Boundary terms in a cluster bound for the attractive Hubbard model on the honeycomb lattice at n = 1

Spin-½ electrons move on an infinite two-dimensional lattice with sites A and B in each cell. Each cell's bonds, with the far end's cell offset in brackets, are A–B, B–A(1,0), B–A(0,1). Each site has three bonds.

  H = −Σ_bonds t T_ij + Σ_sites (U/2) q_i²,

with T_ij = Σ_σ (c†_iσ c_jσ + h.c.) and q_i = n_i − 1. Here t = 1 and U = −4. There is n = 1 electron per site, and e is the ground-state energy per site.

Take the cluster A01 B01 A02 B10 A11 B11, with sites numbered 1 to 6 in that order. Sites are named by position, so B10 is site B of cell (1,0). Which equalities between the means of equivalent operators raise its lower bound on e most, starting from equal weights?

Bounds are rounded outwards (lower ones down, upper ones up). Gaps and percentages come from the printed numbers.

Averaging a ground state over the lattice's symmetries keeps its energy and gives equivalent terms equal means. All sites are equivalent. So if a cluster operator h has the same total coefficient, for each type of term, as one cell of H, then 2e = ⟨h⟩, which is at least the lowest level λ of h over all sectors of particle number and Sᶻ. Particle–hole symmetry makes a chemical potential unnecessary. A cluster's means refer to the lowest state of h, or to a mixture if there are several. The cluster has the bonds 12 23 25 45 56. Equal weights give
  h = −0.6(T_12 + T_23 + T_25 + T_45 + T_56) − (2/3)(q_1² + q_2² + q_3² + q_4² + q_5² + q_6²),
and e ≥ −3.1480. The largest sector has 400 states. Some of the means that should agree are (uncertified)
  q_1² 0.807, q_2² 0.650;
  T_12 1.191, T_25 0.701.

Upper bounds come from trial states. Uncorrelated sites, filled at random so as to minimize just the on-site terms, have energy −2. A Hartree–Fock state (densities that differ by up to 1.34 on equivalent sites) gives e ≤ −2.6738. Separate strips holding 11/12 of the bonds, in matrix-product states of bond dimension 120, give e ≤ −2.6909. A gap is the distance from a lower bound to −2.6909, relative to the energy −2 + 2.6909 = 0.6909 gained over the uncorrelated sites.

If operators F and G are equivalent in the lattice, a multiple of F − G may be added to h, and the best one forces ⟨F⟩ = ⟨G⟩. Below, operators are averaged over the permutations generated by (4 6), (1 3) and (1 4)(2 5)(3 6). We write S_i for the spin at i, P_ij = c†_i↑ c†_i↓ c_j↓ c_j↑ + h.c., X_ij = Σ_σ (c†_iσ c_jσ + h.c.)(n_i,−σ − ½), Y_ij = Σ_σ (c†_iσ c_jσ + h.c.)(n_i,−σ − n_j,−σ)², S_ij = ½ c†_i σ c_j + h.c. (σ being the Pauli matrices) and R_kij = c†_k↑ c†_k↓ (c_i↓ c_j↑ + c_j↓ c_i↑) + h.c. For the five types of operator whose means disagree most, among simple ones on up to three orbitals, imposing just the most violated relation gives
  Y_12 − Y_25, with mean 0.547: e ≥ −3.1093;
  T_12 − T_25, with mean 0.490: e ≥ −3.1176;
  q_1² T_23 − q_1² T_25, with mean 0.468: e ≥ −3.1139;
  q_2 q_5 − q_1 q_2, with mean 0.257: e ≥ −3.1153;
  P_12 − P_25, with mean 0.257: e ≥ −3.1096.
Each step below makes such trials and keeps the best, reoptimizing all coefficients. An arrow is a translation, and ~ another symmetry.
step | F | G | their sites | ⟨F⟩, ⟨G⟩ before | both after | lower bound | its rise as a share of the starting gap
1 | Y_12 | Y_25 | A01 B01 ~ B01 A11 | 0.988, 0.441 | 0.809 | −3.1093 | 8.5%
2 | q_1² | q_2² | A01 ~ B01 | 0.837, 0.636 | 0.716 | −2.9717 | 30%
3 | X_24 | X_13 | B01 B10 ~ A01 A02 | −0.003, −0.168 | −0.025 | −2.9530 | 4.1%
4 | R_213 | R_215 | B01 A01 A02 ~ B01 A01 A11 | 0.487, 0.317 | 0.369 | −2.9400 | 2.8%
5 | R_135 | R_246 | A01 A02 A11 ~ B01 B10 B11 | 0.039, −0.027 | 0.002 | −2.9368 | 0.7%
6 | S_2·S_46 | S_1·S_35 | B01 B10 B11 ~ A01 A02 A11 | −0.010, −0.029 | −0.014 | −2.9344 | 0.5%
7 | S_2·S_13 | S_2·S_15 | B01 A01 A02 ~ B01 A01 A11 | −0.138, −0.154 | −0.152 | −2.9316 | 0.6%
8 | q_2 T_15 | q_2 T_13 | B01 A01 A11 ~ B01 A01 A02 | −0.334, −0.393 | −0.352 | −2.9300 | 0.4%
9 | X_13 | X_15 | A01 A02 ~ A01 A11 | 0.002, −0.010 | −0.001 | −2.9297 | 0.1%
10 | q_2 q_5 | q_1 q_2 | B01 A11 ~ A01 B01 | −0.292, −0.302 | −0.294 | −2.9293 | 0.1%
11 | q_1 q_5 | q_1 q_3 | A01 A11 ~ A01 A02 | 0.079, 0.073 | 0.080 | −2.9293 | 0%

Steps 1, 3, 4, 5, 6, 7, 8, 9, 10 and 11 bring in operators that h did not contain. Rounded to three decimals, the final certificate adds to h
  0.359(Y_12 − Y_25) + 1.774(q_1² − q_2²) + 0.726(X_24 − X_13) + 0.085(R_213 − R_215) − 0.085(R_135 − R_246) + 0.671(S_2·S_46 − S_1·S_35) + 0.792(S_2·S_13 − S_2·S_15) + 0.217(q_2 T_15 − q_2 T_13) + 0.26(X_13 − X_15) + 0.192(q_2 q_5 − q_1 q_2) + 0.008(q_1 q_5 − q_1 q_3).
With 0, 1, 2, … electrons the lowest levels are about −4.00, −4.35, −5.55, −5.53, −5.859, −5.858, −5.858, −5.858, −5.859, −5.53, −5.55, −4.35, −4.00. The proved minimum gives e ≥ −5.8586/2 = −2.9293.

Optimizing the weights of H's terms imposes 2 relations and gives −2.9617. Whole families add to that:
family | more relations | lower bound | share of that gap closed
+ q_k² S_i·S_j | 4 | −2.9444 | 6.4%
+ S_i·S_j | 2 | −2.9451 | 6.1%
+ X_ij | 2 | −2.9454 | 6.0%
+ P_ij | 2 | −2.9487 | 4.8%
+ q_k² T_ij | 2 | −2.9495 | 4.5%
+ S_k·S_ij | 2 | −2.9534 | 3.1%
+ q_i q_j | 2 | −2.9545 | 2.7%
+ q_i² q_j² | 2 | −2.9573 | 1.6%
+ R_kij | 2 | −2.9585 | 1.2%
+ q_k T_ij | 2 | −2.9594 | 0.8%
+ Y_ij | 1 | −2.9595 | 0.8%
+ the families on up to two orbitals together | 11 | −2.9317 | 11%
+ the families on up to three orbitals together | 23 | −2.9285 | 12%
The first eight families' largest mismatches at the optimized weights are q_2² S_1·S_5 −0.015 against q_2² S_1·S_3 −0.071; S_1·S_5 −0.007 against S_1·S_3 −0.080; X_15 0.009 against X_13 −0.175; P_13 0.181 against P_15 0.062; q_1² T_23 0.811 against q_1² T_25 0.722; S_2·S_46 −0.013 against S_1·S_35 −0.037; q_1 q_3 0.181 against q_1 q_5 0.062; q_1² q_3² 0.542 against q_1² q_5² 0.516.
The last row took 0.9 s from a warm start, and the eleven chosen relations reach 99.6% of its gain over their starting point.

The gap 0.2376 of the best bound splits among the terms of H by the difference of their uncertified means:
term | coefficient per site | mean in the bound | in the best trial state | part of the gap
q_i² | −2 | 0.69980 | 0.76282 | −0.126
T_ij | −1.5 | 1.01924 | 0.77690 | 0.364

Result: −2.9285 ≤ e ≤ −2.6909, a gap of 34%. The lower bound comes from adding the families on up to three orbitals together, by a separate certificate that is not shown. The best mean-field energy found, −2.6738, is too high by 0.0171 to 0.2547.